Energy bounds for the spin-3/2 Heisenberg chain with bonds from the substitution A → AABB, B → AA

An infinite chain has spins Sₙ of length 3/2 (ħ = 1). A bond of type A adds Sₙ·Sₙ₊₁ to H, and one of type B adds −2 Sₙ·Sₙ₊₁. The letters are those of the infinite word that A → AABB, B → AA generates. Bound the ground-state energy per site, e.

Bounds are rounded outwards (lower ones down, upper ones up). Gaps come from the printed bounds.

The word begins AABBAABBAAAAAABBAABBAAAA. The letter counts transform by [[2, 2], [2, 0]], with leading eigenvalue 1 + √5, so A and B have frequencies (−1 + √5)/2 and (3 − √5)/2. Counting longer words in the substituted ones gives theirs likewise. Share each term equally among the windows of three spins that hold it. H is the sum of the windows' operators, so e is at least the mean of their lowest levels.

bonds | frequency | operator | lowest level
AA | (−5 + 3√5)/4 | 0.5 S₁·S₂ + 0.5 S₂·S₃ | −3
AB | (3 − √5)/4 | 0.5 S₁·S₂ − S₂·S₃ | −3.8031
BA | (3 − √5)/4 | −S₁·S₂ + 0.5 S₂·S₃ | −3.8031
BB | (3 − √5)/4 | −S₁·S₂ − S₂·S₃ | −4.5

So e ≥ −3.5933.

On four spins equal shares give −3.5492. Shares may depend on the word, if they still add up along the chain. These optimized and rounded ones do better:

bonds | frequency | operator | lowest level
AAA | −2 + √5 | 0.25 S₁·S₂ + 0.5 S₂·S₃ + 0.25 S₃·S₄ | −3
AAB | (3 − √5)/4 | 0.25 S₁·S₂ + 0.75 S₂·S₃ − 2 S₃·S₄ | −7.3301
ABB | (3 − √5)/4 | 0 | 0
BAA | (3 − √5)/4 | −2 S₁·S₂ + 0.75 S₂·S₃ + 0.25 S₃·S₄ | −7.3301
BBA | (3 − √5)/4 | 0 | 0

So e ≥ −3.5081.

From above, cut the chain into blocks in symmetrized ground states, so that cut bonds average to zero. For example, open blocks have ground energies −3.750 for A, −4.500 for B, −9.181 for AAA, −10.222 for AAB and −11.980 for ABB. Optimized cuts give e ≤ −2.018 for blocks of up to 2 spins, −2.829 for 4, −2.969 for 6 and −3.115 for 8. With up to six, the main blocks are BBAAA (35% of the spins), AABBA (35%) and BBAAB (11%). After 6 substitutions A and B become blocks of 1344 and 832 spins that tile the chain with the frequencies of A and B. On them, matrix-product states of bond dimension 16 have energies of at most −4583.80 and −2839.71, so the mean energy over the mean length gives e ≤ −3.411.

In the optimized lower bounds below, each window may pass to the next any operator on their common spins, which can beat the shares printed above. A gap is the distance to −3.411, as a fraction of |e| ≈ 3.411.

spins | words | equal shares | gap | optimized | gap | time
3 | 4 | −3.5933 | 5.3% | −3.5933 | 5.3% | 0.2 s
4 | 5 | −3.5492 | 4.1% | −3.503 | 2.7% | 0.7 s
5 | 7 | −3.506 | 2.8% | −3.454 | 1.3% | 3 s

Hence −3.454 ≤ e ≤ −3.411. The lower bound comes from the optimized windows of five spins in this table, by a separate certificate that is not printed.